Raising a lower bound one operator at a time: 6 electrons in 6 orbitals of the molecule [MgH][Cl] with its Cl–Mg–H angle at 125°

The molecule ClHMg (SMILES [MgH][Cl]), with its Cl–Mg–H angle set to 125°. It lies in the xy plane. Bond lengths in Å: Mg–H 1.57. We keep 6 electrons in 6 localized RHF/cc-pVDZ orbitals, and freeze the other 24. Filled in the mean field: 1 = pz(Cl), 2 = p(Cl), 3 = σ(Mg–H). Empty: 4 = sp(Mg), 5 = pz(Mg), 6 = σ*(Mg–H).

Let a_p and b_p remove an up and a down electron from orbital p, and E_pq = a_p†a_q + b_p†b_q. Then H = Σ h_pq E_pq + ½ Σ (pq|rs) (E_pq E_rs − δ_qr E_ps) is defined by these rounded integrals, with h_pq = h_qp and (pq|rs) = (qp|rs) = (rs|pq). Any others are set to zero. That can drop small repulsion integrals. With that and the rounding, this H is only a model of the active space. Energies are in millihartree.
h11 = −2131, h22 = −2140, h33 = −1608, h44 = −1168, h55 = −1195, h66 = −1114, h15 = 130, h23 = −19, h24 = −112, h26 = 56, h34 = 50, h36 = 95, h46 = −13
(11|11) = 500, (11|22) = 447, (11|33) = 167, (11|44) = 198, (11|55) = 213, (11|66) = 179, (22|22) = 503, (22|33) = 170, (22|44) = 204, (22|55) = 205, (22|66) = 183, (33|33) = 514, (33|44) = 232, (33|55) = 243, (33|66) = 428, (44|44) = 269, (44|55) = 227, (44|66) = 229, (55|55) = 253, (55|66) = 238, (66|66) = 388
(12|12) = 27, (14|14) = 2, (15|15) = 17, (24|24) = 14, (25|25) = 2, (26|26) = 5, (34|34) = 17, (35|35) = 19, (36|36) = 107, (45|45) = 17, (46|46) = 22, (56|56) = 30
(11|15) = −58, (11|23) = 3, (11|24) = 43, (11|26) = −24, (11|34) = −6, (11|36) = 9, (11|46) = −22, (22|15) = −49, (22|23) = 4, (22|24) = 51, (22|26) = −29, (22|34) = −8, (22|36) = 8, (22|46) = −26, (33|15) = 11, (33|23) = −5, (33|24) = −12, (33|26) = 11, (33|34) = −21, (33|36) = −129, (33|46) = 11, (44|15) = 6, (44|24) = −9, (44|26) = 2, (44|34) = 14, (44|36) = 11, (44|46) = 17, (55|15) = 9, (55|24) = −5, (55|26) = 2, (55|34) = 3, (55|36) = 10, (55|46) = 8, (66|15) = 9, (66|23) = −4, (66|24) = −9, (66|26) = 8, (66|34) = −11, (66|36) = −103, (66|46) = 11
(12|14) = 4, (12|16) = −2, (12|25) = −5, (12|45) = −4, (12|56) = 3, (13|35) = 2, (13|56) = 2, (14|25) = −2, (14|45) = 2, (15|24) = −12, (15|26) = 7, (15|46) = 3, (16|35) = 2, (16|56) = 3, (23|34) = −2, (23|36) = 4, (23|46) = −2, (24|26) = −8, (24|46) = −2, (25|45) = −2, (26|34) = −2, (26|36) = −4, (34|36) = 13, (34|46) = 15, (35|45) = 5, (35|56) = 22, (36|46) = 3, (45|56) = 7

E₀ is the lowest energy of this finite-basis H for N↑ = 3 up and N↓ = 3 down electrons. Write u_p = a_p†a_p and d_p = b_p†b_p for the occupations. ⟨H⟩ is linear in the moments, the expectation values of normal-ordered products, which make up the reduced density matrices (RDMs). As H is real, we can take the state to be real, so that a product and its adjoint have the same moment. We also average every state over exchanging up and down, so that ⟨d1⟩ = ⟨u1⟩ and so on. Minimizing ⟨H⟩ over all values of the moments that meet a chosen set of necessary conditions is a semidefinite program, and gives a lower bound (the variational 2-RDM method, or bootstrap).

The N-representability conditions that we impose are:
- Sum rules: ⟨(N↑ − 3)X⟩ = ⟨(N↓ − 3)X⟩ = 0, where X is 1, a_p†a_q or b_p†b_q.
- Box bounds: a product of occupations has a moment between 0 and 1, and any other moment is within ±0.5.
- ⟨A†A⟩ ≥ 0 for each single operator A that is a product of one or two creators or annihilators.
- The square O†O has ⟨O†O⟩ ≥ 0 for every real combination O of the operators in a chosen basis, so that their moment matrix ⟨A†B⟩ is positive semidefinite. It has a block for each way of changing N↑ and N↓, up to exchanging them: a†a (with b†b and 1), a†b, aa, ba, a†a†, a†b†, a and a†. Complete blocks give the P (pair), Q (hole pair) and G (particle–hole) conditions.

This H is small enough to diagonalize, so we do that first. To make a trial state, we take the main kets of the exact lowest state, and optimize and round their amplitudes. This trial state, which we don't normalize, gives an upper bound. In its kets, pq creates the singlet pair a_p†b_q† + a_q†b_p†, and pp creates a_p†b_p†.
ψ = 200|11 22 33⟩ − 23|11 22 66⟩ − 7|11 22 46⟩ − 5|11 22 44⟩ + 4|11 22 34⟩ − 4|11 22 55⟩ − 4|22 33 55⟩ − 3|11 33 44⟩ + 2|11 22 36⟩ + 2|15 22 33⟩ + 2|15 24 33⟩ − |11 23 66⟩ + |11 26 34⟩ + |11 33 46⟩ − |15 26 33⟩ − |16 22 35⟩
Its energy is U ≈ −7174.398, and its correlation energy, counted from its first ket, is 15.4. The orbitals hold 2.00, 2.00, 1.97, 0.01, 0.00 and 0.03 electrons, each rounded separately. By the gap we mean U minus the lower bound, and by a gain or loss a rise or fall of the lower bound. We also solve with complete blocks beforehand, and use that bound and E₀ to judge our progress and decide when to stop.

We start from 27 operators, and add 45 by a quick search that, after each solve, takes the candidate with the highest estimated gain per operator. That gives this basis:
Block a†a: 1, u1, a1†a4, a1†a5, a1†a6, a2†a4, a2†a5, u3, a3†a4, a3†a6, u4, u5, a6†a2, a6†a3, u6, b1†b5, b2†b3, b2†b4, b2†b6, d3, b3†b6, d4, b5†b1, d5, b6†b3, b6†b4, d6
Block a†b: all but a1†b3, a3†b1, a3†b2, a3†b5, a4†b3, a4†b6, a5†b1, a5†b3, a5†b4, a6†b1, a6†b2 and a6†b5
Block aa: a6a3
Block ba: b5a1, b4a2, b6a2, b3a3, b4a3, b6a3, b4a4, b6a4, b5a5, b3a6, b6a6
Block a†a†: a3†a6†
Block a†b†: a3†b3†, a3†b6†, a6†b3†, a6†b6†
Block a: a3, a6
Block a†: a3†, a6†
The bound is then −7185.72.

At each step we look for single operators or small groups that would rule out the current minimizer, and shortlist them, mainly by cheap estimates that use ψ. We try each candidate by solving again, and keep the one that raises the bound most per operator. Those that we show or work through are picked afterwards: the winner, and a sample that favours large gains and violations. Choices are made before rounding, and ties or very near ties are broken arbitrarily. Gains, losses and computed bounds follow from the rounded gaps, so a very small gain or loss shows as zero. Moments, matrix entries, weights and other diagnostics are each rounded from unrounded values, so they can disagree in the last digits, or show as zero when small. Numbers are computed in floating point unless they are called proved. Proved bounds are rounded outwards, and the windows between them come from the printed numbers, as do percentages. By the minimizer we mean the optimal moments, taken near their analytic centre if they aren't unique.

The dual solution is a certificate: it writes ⟨H⟩ as the bound plus nonnegative terms, such as weighted squares. A term's slack is its value in ψ, so the slacks add up to the gap and show where the bound, or ψ, falls short. In a tight certificate, an operator's square can therefore have a large weight only if the operator nearly annihilates ψ. A certificate's split into squares isn't unique, so squares that we quote in different places can come from different splits.

Step 1. The gap is 11.32. We try 31 candidates, and show 12.
Terms with most slack, taking at most one from each block: the square of u3 + 0.97 u6 − 0.91 b2†b4 − 1.85 + … with weight 133 has 3.4; the square of b6a4 + 0.81 b5a5 + 0.65 b4a4 + 0.57 b6a6 + … with weight 102 has 2.1.
(a) The minimizer has ⟨a1†b5†b4a6⟩ = −0.012 (0.000 in ψ; coefficient 0 in ⟨H⟩), ⟨a3†b3†b6a4⟩ = −0.088 (−0.03 in ψ; coefficient 52 in ⟨H⟩, counting every term with this moment), ⟨u1d5⟩ = 0.007, ⟨u3d3⟩ = 0.96, ⟨u4d6⟩ = 0.009 and ⟨a1†b5†b3a3⟩ = 0.00. For O = b4a6 + 0.8 b5a1 + 0.1 b3a3,
⟨O†O⟩ = ⟨u4d6⟩ + 0.64⟨u1d5⟩ + 0.01⟨u3d3⟩ + 1.6⟨a1†b5†b4a6⟩ + 0.2⟨a3†b3†b6a4⟩ + 0.16⟨a1†b5†b3a3⟩ = 0.0090 + 0.0045 + 0.0096 − 0.0192 − 0.0176 + 0.0000 = −0.0137, against 0.0047 in ψ.
Adding b4a6 gains 0.75.
(b) The minimizer has ⟨d6a4†a6⟩ = 0.0117 (0.004 in ψ; coefficient 44 in ⟨H⟩), ⟨u6d6⟩ = 0.017 (0.013 in ψ) and ⟨u6⟩ = 0.0198. For O = a6†b6 + 0.7 a4†b6,
⟨O†O⟩ = [⟨u6⟩ − ⟨u6d6⟩] + 0.49[⟨u6⟩ − ⟨u4d6⟩] − 1.4⟨d6a4†a6⟩ = 0.0028 + 0.0053 − 0.0164 = −0.0083, against 0.0024 in ψ.
Adding a4†b6 gains 1.46.
(c) The minimizer has ⟨a1†a2†a5a4⟩ = −0.10 (−0.01 in ψ; coefficient 40 in ⟨H⟩) and ⟨a1†b1†b5a5⟩ = −0.07 (−0.02 in ψ; coefficient 34 in ⟨H⟩). For A = a1†a5, B = a4†a2 and C = b5†b1,
⟨A†A⟩ = ⟨u5⟩ − ⟨u1u5⟩ = 0.0080
⟨A†B⟩ = −⟨a1†a2†a5a4⟩ = 0.100, ⟨B†B⟩ = ⟨u2⟩ − ⟨u2u4⟩ = 0.98
⟨A†C⟩ = ⟨a1†b1†b5a5⟩ = −0.065, ⟨B†C⟩ = ⟨a1†b4†b2a5⟩ = −0.01, ⟨C†C⟩ = ⟨u1⟩ − ⟨u1u5⟩ = 0.99
So O = A − 0.1B + 0.1C has ⟨O†O⟩ = −0.0051, against 0.015 in ψ.
Adding a4†a2 gains 2.22.
Gains from other candidates: a3†a2 → 0.65; b4†b3 → 1.86; b4†b5 → 0.00; a6†b5 → 0.05; a2a1 and a5a4 → 1.01; a2a1, a5a4 and a6a5 → 1.12; a4†b6† → 1.39; a4†b6† and a5†b5† → 2.36; a6†b4† → 1.39.
We keep a4†a2, which moves an electron from p(Cl) to sp(Mg).

Step 2. The gap is 9.10. We try 31 candidates, and show 8.
(a) The minimizer has ⟨u3d3⟩ = 0.967 (0.982 in ψ) and ⟨a3†b3†b6a4⟩ = −0.08 (−0.03 in ψ; coefficient 52 in ⟨H⟩). For A = a3†b3†, B = a6†b4† and C = a6†b6†,
⟨A†A⟩ = 1 − 2⟨u3⟩ + ⟨u3d3⟩ = 0.0173
⟨A†B⟩ = ⟨a3†b3†b6a4⟩ = −0.081, ⟨B†B⟩ = 1 − ⟨u4⟩ − ⟨u6⟩ + ⟨u4d6⟩ = 0.97
⟨A†C⟩ = ⟨a3†b3†b6a6⟩ = −0.126, ⟨B†C⟩ = −⟨a4†a6⟩ + ⟨d6a4†a6⟩ = 0.00, ⟨C†C⟩ = 1 − 2⟨u6⟩ + ⟨u6d6⟩ = 0.98
So O = A + 0.1B + 0.1C has ⟨O†O⟩ = −0.0046, against 0.0066 in ψ.
Adding a6†b4† gains 1.23.
(b) The minimizer has ⟨a1†a6†a5a4⟩ = 0.011 (0.000 in ψ; coefficient −12 in ⟨H⟩) and ⟨a4†a6⟩ = 0.014 (0.005 in ψ; coefficient −52 in ⟨H⟩). For A = a4†a6, B = a1†a5, C = u4 and D = d5,
⟨A†A⟩ = ⟨u6⟩ − ⟨u4u6⟩ = 0.0158
⟨A†B⟩ = −⟨a1†a6†a5a4⟩ = −0.0107, ⟨B†B⟩ = ⟨u5⟩ − ⟨u1u5⟩ = 0.008
⟨A†C⟩ = ⟨a4†a6⟩ = 0.0140, ⟨B†C⟩ = ⟨u4a1†a5⟩ = −0.0031, ⟨C†C⟩ = ⟨u4⟩ = 0.018
⟨A†D⟩ = ⟨d5a4†a6⟩ = −0.0048, ⟨B†D⟩ = ⟨d5a1†a5⟩ = −0.0013, ⟨C†D⟩ = ⟨u4d5⟩ = 0.0020, ⟨D†D⟩ = ⟨u5⟩ = 0.009
So O = A + 0.8B − 0.6C + 0.6D has ⟨O†O⟩ = −0.0088, against 0.010 in ψ.
Adding a4†a6 gains 2.16.
Gains from other candidates: a4†a3 → 1.49; b4†b2 → 0.33; a4†b6 → 1.24; a6†b5 → 0.06; b1a5 → 0.13; b4a6 → 0.70.
We keep a4†a6, which moves an electron from σ*(Mg–H) to sp(Mg). Since a4†a6 takes an electron from the nearly empty σ*(Mg–H), it nearly annihilates ψ, and its square averages to only 0.014 there. The new certificate has a4†a6 in the square of u6 + 0.74 u3 + 0.53 a4†a6 − 1.56 + …, with weight 453.

Step 3. The gap is 6.94. We try 31 candidates, and show 8.
Slack in each block or other part of the certificate, leaving out any that rounds to zero: a†a 4.1, a†b 1.4, ba 1.3, a†b† 0.1.
Terms with most slack: the square of u6 + 0.88 u3 + 0.86 d3 − 1.62 + … with weight 166 has 1.8; the square of b5a5 + 0.61 b4a4 + 0.58 b6a6 + 0.47 b6a4 + … with weight 126 has 1.2.
(a) The minimizer has ⟨a1†b2†b6a5⟩ = −0.06 (0.00 in ψ; coefficient 28 in ⟨H⟩) and ⟨a1†b1†b5a5⟩ = −0.07 (−0.02 in ψ; coefficient 34 in ⟨H⟩). For A = b1†b5, B = b2†b6, C = a5†a1 and D = a6†a2,
⟨A†A⟩ = ⟨u5⟩ − ⟨u1u5⟩ = 0.0072
⟨A†B⟩ = −⟨a1†a6†a5a2⟩ = 0.0023, ⟨B†B⟩ = ⟨u6⟩ − ⟨u2u6⟩ = 0.0027
⟨A†C⟩ = ⟨a1†b1†b5a5⟩ = −0.072, ⟨B†C⟩ = ⟨a1†b2†b6a5⟩ = −0.061, ⟨C†C⟩ = ⟨u1⟩ − ⟨u1u5⟩ = 0.99
⟨A†D⟩ = ⟨a1†b2†b6a5⟩ = −0.061, ⟨B†D⟩ = ⟨a2†b2†b6a6⟩ = −0.024, ⟨C†D⟩ = −⟨a1†a6†a5a2⟩ = 0.00, ⟨D†D⟩ = ⟨u2⟩ − ⟨u2u6⟩ = 0.98
So O = A + B + 0.1C + 0.1D has ⟨O†O⟩ = −0.0094, against 0.015 in ψ.
Adding a5†a1 gains 1.09.
(b) The minimizer has ⟨u3d3⟩ = 0.969 (0.982 in ψ) and ⟨a3†b3†b5a5⟩ = −0.07 (−0.02 in ψ; coefficient 38 in ⟨H⟩). For A = a3†b3†, B = a6†b6† and C = a5†b5†,
⟨A†A⟩ = 1 − 2⟨u3⟩ + ⟨u3d3⟩ = 0.0161
⟨A†B⟩ = ⟨a3†b3†b6a6⟩ = −0.120, ⟨B†B⟩ = 1 − 2⟨u6⟩ + ⟨u6d6⟩ = 0.98
⟨A†C⟩ = ⟨a3†b3†b5a5⟩ = −0.075, ⟨B†C⟩ = ⟨a5†b5†b6a6⟩ = 0.01, ⟨C†C⟩ = 1 − 2⟨u5⟩ + ⟨u5d5⟩ = 0.99
So O = A + 0.1B + 0.07C has ⟨O†O⟩ = −0.0036, against 0.0058 in ψ.
Adding a5†b5† gains 0.51.
Gains from other candidates: d1 → 0.23; a6†b1 → 0.60; a6†b5 → 0.20; a5a2, a5a4 and a6a5 → 0.23; b1a5 → 0.04; a1†b2†, a2†b1† and a4†b5† → 0.39.
We keep a5†a1, which moves an electron from pz(Cl) to pz(Mg).

Step 4. The gap is 5.85. We try 30 candidates, and show 11.
(a) The minimizer has ⟨a3†b3†b6a4⟩ = −0.049 (−0.034 in ψ; coefficient 52 in ⟨H⟩) and ⟨a3†b3†b4a4⟩ = −0.057 (−0.025 in ψ; coefficient 34 in ⟨H⟩). For A = a3†a6, B = a3†a4, C = b6†b3 and D = b4†b3,
⟨A†A⟩ = ⟨u6⟩ − ⟨u3u6⟩ = 0.0165
⟨A†B⟩ = ⟨a4†a6⟩ − ⟨u3a4†a6⟩ = 0.0065, ⟨B†B⟩ = ⟨u4⟩ − ⟨u3u4⟩ = 0.0058
⟨A†C⟩ = ⟨a3†b3†b6a6⟩ = −0.1198, ⟨B†C⟩ = ⟨a3†b3†b6a4⟩ = −0.0491, ⟨C†C⟩ = ⟨u3⟩ − ⟨u3u6⟩ = 0.976
⟨A†D⟩ = ⟨a3†b3†b6a4⟩ = −0.049, ⟨B†D⟩ = ⟨a3†b3†b4a4⟩ = −0.057, ⟨C†D⟩ = −⟨u3a4†a6⟩ = −0.002, ⟨D†D⟩ = ⟨u3⟩ − ⟨u3u4⟩ = 0.97
So O = A + 0.9B + 0.2C + 0.1D has ⟨O†O⟩ = −0.0041, against 0.0056 in ψ.
Adding b4†b3 gains 0.63.
(b) The minimizer has ⟨a1†b5†b4a6⟩ = −0.051 (0.00 in ψ; coefficient 0 in ⟨H⟩), ⟨u1d5⟩ = 0.00 and ⟨u4d6⟩ = 0.00. For O = b6a4 + b1a5,
⟨O†O⟩ = ⟨u4d6⟩ + ⟨u1d5⟩ + 2⟨a1†b5†b4a6⟩ = 0.000 + 0.000 − 0.102 = −0.102, against 0.0020 in ψ.
Adding b1a5 gains 0.04. The new minimizer satisfies this square mainly by moving ⟨a1†b5†b4a6⟩ from −0.051 to 0.000.
Gains from other candidates: a5†a2 → 0.14; a6†a4 → 0.55; a5†b4 → 0.15; a6†b5 → 0.08; a5a4 and a6a5 → 0.22; b2a3 → 0.19; a1†a2† and a4†a5† → 0.07; a1†b2† and a2†b1† → 0.24; a5†b5† → 0.43.
We keep b4†b3, which moves an electron from σ(Mg–H) to sp(Mg).

Step 5. The gap is 5.22. We try 31 candidates, and show 7.
(a) The minimizer has ⟨u1d2⟩ = 0.990 (0.999 in ψ) and ⟨a1†b2†b1a2⟩ = −0.005 (0.000 in ψ; coefficient 54 in ⟨H⟩). For A = a2†b1†, B = a1†b2† and C = a5†b4†,
⟨A†A⟩ = 1 − ⟨u1⟩ − ⟨u2⟩ + ⟨u1d2⟩ = 0.001
⟨A†B⟩ = ⟨a1†b2†b1a2⟩ = −0.0049, ⟨B†B⟩ = 1 − ⟨u1⟩ − ⟨u2⟩ + ⟨u1d2⟩ = 0.001
⟨A†C⟩ = ⟨a1†b2†b5a4⟩ = 0.03, ⟨B†C⟩ = ⟨a1†b2†b4a5⟩ = 0.02, ⟨C†C⟩ = 1 − ⟨u4⟩ − ⟨u5⟩ + ⟨u4d5⟩ = 0.99
So O = A + 0.9B − 0.05C has ⟨O†O⟩ = −0.0093, against 0.0018 in ψ.
Adding a1†b2†, a2†b1† and a5†b4† gains 0.24, though none of them helps alone.
(b) The minimizer has ⟨a3†b3†b6a6⟩ = −0.120 (−0.113 in ψ; coefficient 214 in ⟨H⟩) and ⟨a2†b3†b6a6⟩ = 0.029 (0.005 in ψ; coefficient −16 in ⟨H⟩). For A = a3†a6, B = b6†b3, C = b4†b3 and D = b6†b2,
⟨A†A⟩ = ⟨u6⟩ − ⟨u3u6⟩ = 0.01646
⟨A†B⟩ = ⟨a3†b3†b6a6⟩ = −0.11964, ⟨B†B⟩ = ⟨u3⟩ − ⟨u3u6⟩ = 0.978
⟨A†C⟩ = ⟨a3†b3†b6a4⟩ = −0.0345, ⟨B†C⟩ = −⟨u3a4†a6⟩ = −0.001, ⟨C†C⟩ = ⟨u3⟩ − ⟨u3u4⟩ = 0.98
⟨A†D⟩ = ⟨a2†b3†b6a6⟩ = 0.0291, ⟨B†D⟩ = ⟨a2†a3⟩ − ⟨u6a2†a3⟩ = 0.002, ⟨C†D⟩ = −⟨a2†a4†a6a3⟩ = −0.002, ⟨D†D⟩ = ⟨u2⟩ − ⟨u2u6⟩ = 0.98
So O = A + 0.12B + 0.04C − 0.03D has ⟨O†O⟩ = −0.00025, against 0.00084 in ψ.
Adding b6†b2 gains 0.39.
Gains from other candidates: a6†b5 → 0.18; b3a2 → 0.14; a1†a2†, a4†a5† and a5†a6† → 0.12; a4†b4† and a5†b5† → 0.68; a5†b5† → 0.34.
We keep b6†b2, which moves an electron from p(Cl) to σ*(Mg–H).

Step 6. The gap is 4.83. We try 31 candidates, and show 8.
Slack by part: box bounds 0.01, single operators 0.05, a†a 2.90, a†b 0.77, ba 0.95, a†b† 0.15.
(a) The minimizer has ⟨u1d2⟩ = 0.991 (0.999 in ψ) and ⟨a1†b2†b1a2⟩ = −0.005 (0.000 in ψ; coefficient 54 in ⟨H⟩). For A = a1†b2†, B = a2†b1† and C = a5†b4†,
⟨A†A⟩ = 1 − ⟨u1⟩ − ⟨u2⟩ + ⟨u1d2⟩ = 0.001
⟨A†B⟩ = ⟨a1†b2†b1a2⟩ = −0.0047, ⟨B†B⟩ = 1 − ⟨u1⟩ − ⟨u2⟩ + ⟨u1d2⟩ = 0.001
⟨A†C⟩ = ⟨a1†b2†b4a5⟩ = 0.023, ⟨B†C⟩ = ⟨a1†b2†b5a4⟩ = 0.033, ⟨C†C⟩ = 1 − ⟨u4⟩ − ⟨u5⟩ + ⟨u4d5⟩ = 0.99
So O = A + B − 0.1C has ⟨O†O⟩ = −0.0087, against 0.0082 in ψ.
Adding a1†b2†, a2†b1† and a5†b4† gains 0.23, though none of them helps alone.
(b) The minimizer has ⟨u3d3⟩ = 0.973 (0.982 in ψ) and ⟨a3†b3†b5a5⟩ = −0.07 (−0.02 in ψ; coefficient 38 in ⟨H⟩). For A = a3†b3†, B = a6†b6† and C = a5†b5†,
⟨A†A⟩ = 1 − 2⟨u3⟩ + ⟨u3d3⟩ = 0.0157
⟨A†B⟩ = ⟨a3†b3†b6a6⟩ = −0.119, ⟨B†B⟩ = 1 − 2⟨u6⟩ + ⟨u6d6⟩ = 0.98
⟨A†C⟩ = ⟨a3†b3†b5a5⟩ = −0.068, ⟨B†C⟩ = ⟨a5†b5†b6a6⟩ = 0.01, ⟨C†C⟩ = 1 − 2⟨u5⟩ + ⟨u5d5⟩ = 0.99
So O = A + 0.1B + 0.07C has ⟨O†O⟩ = −0.0028, against 0.0058 in ψ.
Adding a5†b5† gains 0.35.
Gains from other candidates: a5†a2 → 0.10; a6†a4 → 0.29; b4†b2 → 0.14; a5†b4 → 0.09; b1a5 → 0.03; a1†a2† and a4†a5† → 0.05.
We keep a5†b5†, which puts a pair into pz(Mg).

Step 7. The gap is 4.48. We try 31 candidates, and show 7.
(a) The minimizer has ⟨a1†b5†b3a3⟩ = −0.013 (0.000 in ψ; coefficient 8 in ⟨H⟩). For A = a1†b5†, B = a3†b3† and C = a6†b6†,
⟨A†A⟩ = 1 − ⟨u1⟩ − ⟨u5⟩ + ⟨u1d5⟩ = 0.003
⟨A†B⟩ = ⟨a1†b5†b3a3⟩ = −0.013, ⟨B†B⟩ = 1 − 2⟨u3⟩ + ⟨u3d3⟩ = 0.018
⟨A†C⟩ = ⟨a1†b5†b6a6⟩ = 0.00, ⟨B†C⟩ = ⟨a3†b3†b6a6⟩ = −0.12, ⟨C†C⟩ = 1 − 2⟨u6⟩ + ⟨u6d6⟩ = 0.98
So O = A + B + 0.1C has ⟨O†O⟩ = −0.019, against 0.0044 in ψ.
Adding a1†b5† gains 0.03.
(b) The minimizer has ⟨u3d3⟩ = 0.975 (0.982 in ψ) and ⟨a3†b3†b5a5⟩ = −0.050 (−0.020 in ψ; coefficient 38 in ⟨H⟩). For A = a3†b3†, B = a6†b6†, C = a4†b4† and D = a5†b5†,
⟨A†A⟩ = 1 − 2⟨u3⟩ + ⟨u3d3⟩ = 0.0182
⟨A†B⟩ = ⟨a3†b3†b6a6⟩ = −0.1200, ⟨B†B⟩ = 1 − 2⟨u6⟩ + ⟨u6d6⟩ = 0.981
⟨A†C⟩ = ⟨a3†b3†b4a4⟩ = −0.053, ⟨B†C⟩ = ⟨a4†b4†b6a6⟩ = 0.01, ⟨C†C⟩ = 1 − 2⟨u4⟩ + ⟨u4d4⟩ = 0.99
⟨A†D⟩ = ⟨a3†b3†b5a5⟩ = −0.050, ⟨B†D⟩ = ⟨a5†b5†b6a6⟩ = 0.01, ⟨C†D⟩ = ⟨a4†b4†b5a5⟩ = 0.00, ⟨D†D⟩ = 1 − 2⟨u5⟩ + ⟨u5d5⟩ = 0.99
So O = A + 0.12B + 0.05C + 0.05D has ⟨O†O⟩ = −0.0016, against 0.0041 in ψ.
Adding a4†b4† gains 0.33.
Gains from other candidates: a5†a2 → 0.09; a6†a4 → 0.33; b2†b5 → 0.05; a6†b2 → 0.10; a1†a2† and a4†a5† → 0.08.
We keep a4†b4†, which puts a pair into sp(Mg).

Step 8. The gap is 4.15. We try 31 candidates, and show 11.
Terms with most slack: the square of b2†b4 − u6 − 0.88 u3 + 1.54 + … with weight 165 has 1.3; the square of a3†b3† − 0.31 a3†b6† − 0.31 a6†b3† + 0.12 a6†b6† + … with weight 181 has 0.5.
(a) The minimizer has ⟨a2†b2†b6a3⟩ = −0.007 (0.000 in ψ; coefficient 0 in ⟨H⟩) and ⟨u2d2⟩ = 0.992 (0.999 in ψ). For A = a2†b2†, B = a3†b6† and C = a6†b3†,
⟨A†A⟩ = 1 − 2⟨u2⟩ + ⟨u2d2⟩ = 0
⟨A†B⟩ = ⟨a2†b2†b6a3⟩ = −0.007, ⟨B†B⟩ = 1 − ⟨u3⟩ − ⟨u6⟩ + ⟨u3d6⟩ = 0.005
⟨A†C⟩ = ⟨a2†b2†b6a3⟩ = −0.007, ⟨B†C⟩ = ⟨a3†b6†b3a6⟩ = 0.000, ⟨C†C⟩ = 1 − ⟨u3⟩ − ⟨u6⟩ + ⟨u3d6⟩ = 0.005
So O = A + 0.6B + 0.6C has ⟨O†O⟩ = −0.013, against 0.0021 in ψ.
Adding a2†b2† gains 0.06.
(b) The minimizer has ⟨a4†b6†b4a6⟩ = −0.0019 (0.0012 in ψ; coefficient 44 in ⟨H⟩) and ⟨a4†a6⟩ = 0.0070 (0.0049 in ψ; coefficient −52 in ⟨H⟩). For A = a6†a4, B = b6†b4, C = u6 and D = u5,
⟨A†A⟩ = ⟨u4⟩ − ⟨u4u6⟩ = 0.0063
⟨A†B⟩ = ⟨a4†b6†b4a6⟩ = −0.0019, ⟨B†B⟩ = ⟨u4⟩ − ⟨u4u6⟩ = 0.0063
⟨A†C⟩ = ⟨a4†a6⟩ = 0.0070, ⟨B†C⟩ = ⟨d6a4†a6⟩ = 0.0050, ⟨C†C⟩ = ⟨u6⟩ = 0.0175
⟨A†D⟩ = ⟨u5a4†a6⟩ = −0.0013, ⟨B†D⟩ = ⟨d5a4†a6⟩ = −0.0004, ⟨C†D⟩ = ⟨u5u6⟩ = 0.0030, ⟨D†D⟩ = ⟨u5⟩ = 0.0052
So O = A + 0.8B − 0.7C + 0.6D has ⟨O†O⟩ = −0.0021, against 0.0025 in ψ.
Adding a6†a4 gains 0.45.
Gains from other candidates: a2†a3 → 0.06; a6†b2 → 0.11; b4a6 → 0.13; a1†a2† and a4†a5† → 0.09; a1†b5† → 0.06; a4†b3† → 0.08; a4†b6† → 0.26; a5†b1† → 0.06; a6†b4† → 0.26.
We keep a6†a4, which moves an electron from sp(Mg) to σ*(Mg–H). Since a6†a4 takes an electron from the nearly empty sp(Mg), it nearly annihilates ψ, and its square averages to only 0.0027 there. The new certificate has a6†a4 in the square of u5 + 0.79 u1 + 0.49 a6†a4 − 1.67 + …, with weight 311.

In tables, O combines the new operators, and perhaps some already in the basis, so that its square has a negative average at the minimizer.

Step 9. The gap is 3.70. We try 31 candidates, and show 9.
The off-diagonal moments that lower the minimizer's energy most, relative to ψ, are ⟨d1a1†a5⟩ = 0.016 (0.010 in ψ; coefficient −232 in ⟨H⟩), ⟨a3†b3†b6a6⟩ = −0.119 (−0.113 in ψ; coefficient 214 in ⟨H⟩), ⟨d2a1†a5⟩ = 0.016 (0.010 in ψ; coefficient −196 in ⟨H⟩) and ⟨u2a1†a5⟩ = 0.016 (0.010 in ψ; coefficient −176 in ⟨H⟩).
add | O | ⟨O†O⟩ | in ψ | gain
a3†a2 | b2†b6 − 0.4 a1†a5 + 0.4 a3†a2 | −0.0034 | 0.0028 | 0.20
a1†b3, a3†b5 | a1†b3 − 0.9 a3†b5 | −0.035 | 0.0014 | 0.09
a6†b2 | a2†b4 + 0.6 a3†b6 − 0.06 a6†b3 + 0.04 a6†b2 | −0.0012 | 0.0016 | 0.11
a1†a2†, a4†a5† | a1†a2† + 0.03 a4†a5† | −0.00084 | 0.00043 | 0.14
a1†b1† | a1†b1† + 0.05 a5†b5† | −0.0020 | 0.00093 | 0.25
a1†b5† | a1†b5† + 0.7 a3†b3† | −0.018 | 0.0087 | 0.06
a4†b3† | a3†b3† − 0.5 a6†b3† − 0.25 a4†b3† + 0.11 a6†b6† + 0.04 a5†b5† + 0.03 a4†b4† | −0.00029 | 0.0026 | 0.10
a4†b6† | a3†b3† + 0.12 a6†b6† + 0.04 a4†b4† + 0.04 a4†b6† + 0.04 a5†b5† | −0.00091 | 0.0020 | 0.29
a6†b4† | a3†b3† + 0.12 a6†b6† + 0.04 a4†b4† + 0.04 a5†b5† + 0.04 a6†b4† | −0.00091 | 0.0020 | 0.29
We keep a4†b6†, which puts a pair into sp(Mg) and σ*(Mg–H). The new certificate has a4†b6† in the square of a3†b3† − 0.26 a6†b3† − 0.13 a3†b6† + 0.03 a4†b6† + …, with weight 290, and its cross terms with a4†b6† supply 20 of the coefficient 52 of ⟨a3†b3†b6a4⟩ in ⟨H⟩.

Step 10. The gap is 3.41. We try 31 candidates, and show 6.
Slack by part: single operators 0.06, a†a 1.98, a†b 0.58, ba 0.35, a†b† 0.44.
add | O | ⟨O†O⟩ | in ψ | gain
a2†a3 | b2†b6 − 0.9 a2†a3 + 0.3 u5 − 0.03 a4†a2 − 0.03 a6†a3 | −0.0025 | 0.0019 | 0.06
a5†a2 | a1†a4 − 0.5 a1†a6 + 0.03 a5†a2 | −0.0012 | 0.00033 | 0.13
a1†a2†, a4†a5† | a1†a2† + 0.03 a4†a5† | −0.00084 | 0.00043 | 0.14
a1†b1† | a1†b1† + 0.05 a5†b5† | −0.0020 | 0.00093 | 0.25
a1†b5† | a1†b5† + 0.7 a3†b3† | −0.026 | 0.0087 | 0.09
a6†b4† | a3†b3† + 0.12 a6†b6† + 0.04 a4†b4† + 0.04 a4†b6† + 0.04 a6†b4† + 0.03 a5†b5† | −0.00093 | 0.00049 | 0.29
We keep a6†b4†, which puts a pair into sp(Mg) and σ*(Mg–H). The new certificate has a6†b4† in the square of a3†b3† − 0.13 a3†b6† − 0.13 a6†b3† + 0.03 a6†b4† + …, with weight 370, and its cross terms with a6†b4† supply 21 of the coefficient 52 of ⟨a3†b3†b6a4⟩ in ⟨H⟩.

Step 11. The gap is 3.12. We try 31 candidates, and show 9.
add | O | ⟨O†O⟩ | in ψ | gain
a1†a2 | a1†a4 − 0.5 a1†a2 | −0.00080 | 0.00017 | 0.05
a5†a2 | a1†a4 − 0.5 a1†a6 + 0.04 a5†a2 | −0.0013 | 0.00078 | 0.12
a1†b3, a3†b5 | a1†b3 − 0.9 a3†b5 | −0.055 | 0.0014 | 0.16
a6†b2 | a2†b4 + 0.2 a3†b6 + 0.03 a6†b2 | −0.00086 | 0.0011 | 0.16
b4a6 | b4a6 + 0.9 b5a1 | −0.0077 | 0.0019 | 0.03
a1†b1† | a1†b1† + 0.05 a5†b5† | −0.0021 | 0.00093 | 0.27
a1†b5† | a1†b5† + 0.8 a3†b3† | −0.038 | 0.011 | 0.14
a2†b2† | a2†b2† + 0.8 a3†b6† | −0.0094 | 0.0019 | 0.13
a5†b1† | a5†b1† + 0.8 a3†b3† | −0.038 | 0.011 | 0.14
We keep a1†b1†, which puts a pair into pz(Cl). To see why a1†b1† and a5†b5† go together, note that a1†b1†|22 33 55⟩ = a5†b5†|11 22 33⟩. These kets have amplitudes −4 and 200 in ψ, so they cancel in a1†b1† + 0.02 a5†b5†. Its square averages to 0.0000070 in ψ, against 0.00039 for a1†b1† alone. The new certificate has a1†b1† in the square of a1†b1† + 0.03 a5†b5† + …, with weight 229, and its cross terms with a1†b1† supply 14 of the coefficient 34 of ⟨a1†b1†b5a5⟩ in ⟨H⟩.

Step 12. The gap is 2.852. We try 31 candidates, and show 7.
Terms with most slack: the square of b2†b4 − 0.85 b2†b6 − 0.8 u6 + 1.41 + … with weight 160 has 1.0; the square of a1†b5 − 0.29 a5†b5 − 0.16 a2†b4 + 0.14 a3†b6 + … with weight 156 has 0.25.
add | O | ⟨O†O⟩ | in ψ | gain
a5†b4 | a4†b5 + 0.9 a5†b4 − 0.7 a1†b2 + 0.6 a1†b6 − 0.4 a5†b6 | −0.0024 | 0.0014 | 0.032
a6†b2 | a2†b4 + 0.2 a3†b6 + 0.03 a6†b2 | −0.00080 | 0.0011 | 0.149
b1a5 | b6a4 + b1a5 | −0.010 | 0.0020 | 0.018
a1†a2†, a4†a5† | a1†a2† + 0.03 a4†a5† | −0.0010 | 0.00043 | 0.195
a1†b5† | a1†b5† + 0.7 a3†b3† | −0.025 | 0.0087 | 0.089
a2†b2† | a2†b2† + 0.8 a3†b6† | −0.011 | 0.0019 | 0.286
a5†b1† | a5†b1† + 0.7 a3†b3† | −0.025 | 0.0087 | 0.089
We keep a2†b2†, which puts a pair into p(Cl). Note that a2†b2†|11 33 44⟩ = a4†b4†|11 22 33⟩. These kets have amplitudes −3 and 200 in ψ, so they cancel in a2†b2† + 0.015 a4†b4†. Its square averages to 0.000052 in ψ, against 0.00027 for a2†b2† alone. The new certificate has a2†b2† in the square of a2†b2† + 0.2 a1†b1† + 0.016 a4†b4† − 0.015 a4†b6† − 0.015 a6†b4† + …, with weight 144, and its cross terms with a2†b2† supply −8.7 of the coefficient −32 of ⟨a2†b2†b6a4⟩ in ⟨H⟩.

Steps 13 to 17, showing only what we keep:
step | gap | add | O | ⟨O†O⟩ | in ψ | gain
13 | 2.566 | b4†b2 | (no short one found with round coefficients and a sizeable violation) | – | – | 0.211
14 | 2.355 | a1†b5† | a1†b5† + 0.7 a3†b3† | −0.025 | 0.0087 | 0.088
15 | 2.267 | a3†a2 | a1†a5 − 0.2 a3†a2 − 0.03 a4†a2 + 0.03 b5†b1 − 0.02 b4†b2 + 0.02 b6†b2 | −0.00030 | 0.0015 | 0.172
16 | 2.095 | a5†b1 | a1†b5 − 0.7 a2†b4 − 0.04 a5†b1 + 0.03 a4†b2 − 0.03 a6†b3 | −0.0014 | 0.0013 | 0.153
17 | 1.942 | a4†b3 | a3†b6 − 0.6 a2†b6 − 0.5 a1†b5 − 0.12 a6†b3 − 0.04 a4†b3 | −0.0010 | 0.00012 | 0.077

With 17 operators added, the bound is −7176.263 and the gap is 1.865. We stop here to keep the program small.

Gains from completing one block: a†a → 0.527; a†b → 0.224; aa → 0.070; ba → 0.340; a†a† → 0.206; a†b† → 0.422.
Completing every block, which gives all of P, Q and G, would leave a gap of 0.707. Adding the T1 and T2 conditions as well, ⟨O†O + OO†⟩ ≥ 0 for every cubic O, would leave 0.214.

To see which of the first 16 choices still matter, we take each out of the final basis in turn:
operators | gain when added | loss if removed now
a4†a2 | 2.22 | 0.465
a4†a6 | 2.16 | 0.342
a5†a1 | 1.09 | 0.416
b4†b3 | 0.63 | 0.034
b6†b2 | 0.39 | 0.075
a5†b5† | 0.35 | 0.946
a4†b4† | 0.33 | 0.808
a6†a4 | 0.45 | 0.384
a4†b6† | 0.29 | 0.358
a6†b4† | 0.29 | 0.358
a1†b1† | 0.27 | 0.251
a2†b2† | 0.286 | 0.259
b4†b2 | 0.211 | 0.200
a1†b5† | 0.088 | 0.081
a3†a2 | 0.172 | 0.172
a5†b1 | 0.153 | 0.154

The sum-of-squares certificate for the conditions that we chose, rounded to rational numbers and verified in exact arithmetic, proves E₀ ≥ −7176.264. These are some of its main squares:
weight | operator | slack
431 | a3†b3† − 0.14 a3†b6† − 0.14 a6†b3† + 0.12 a6†b6† + … | 0.16
394 | u3 + 0.74 u6 + 0.59 u5 − 1.69 + … | 0.31
277 | u1 + 0.88 u5 − 0.31 a1†a5 − 0.86 + … | 0.22
219 | b6a6 + 0.14 b5a5 + 0.12 b3a3 − 0.11 b3a6 + … | 0.02
133 | a3†b6 − 0.4 a5†b5 + 0.39 a3†b3 + 0.28 a6†b6 + … | 0.04
35 | a3†a6 − 0.42 b2†b6 − 0.37 u5 + 0.31 u6 + … | 0.02
Note that a3†b3†|11 22 66⟩ = a6†b6†|11 22 33⟩. These kets have amplitudes −23 and 200 in ψ, so they cancel in a3†b3† + 0.12 a6†b6†. Its square averages to 0.0035 in ψ, against 0.016 for a3†b3† alone.

With the trial state, we have proved −7176.264 ≤ E₀ ≤ −7174.398, a window of 1.866, or 12% of ψ's correlation energy. Our earlier diagonalization gave E₀ ≈ −7174.611, so the lower bound is off by 1.653 and the upper by 0.213.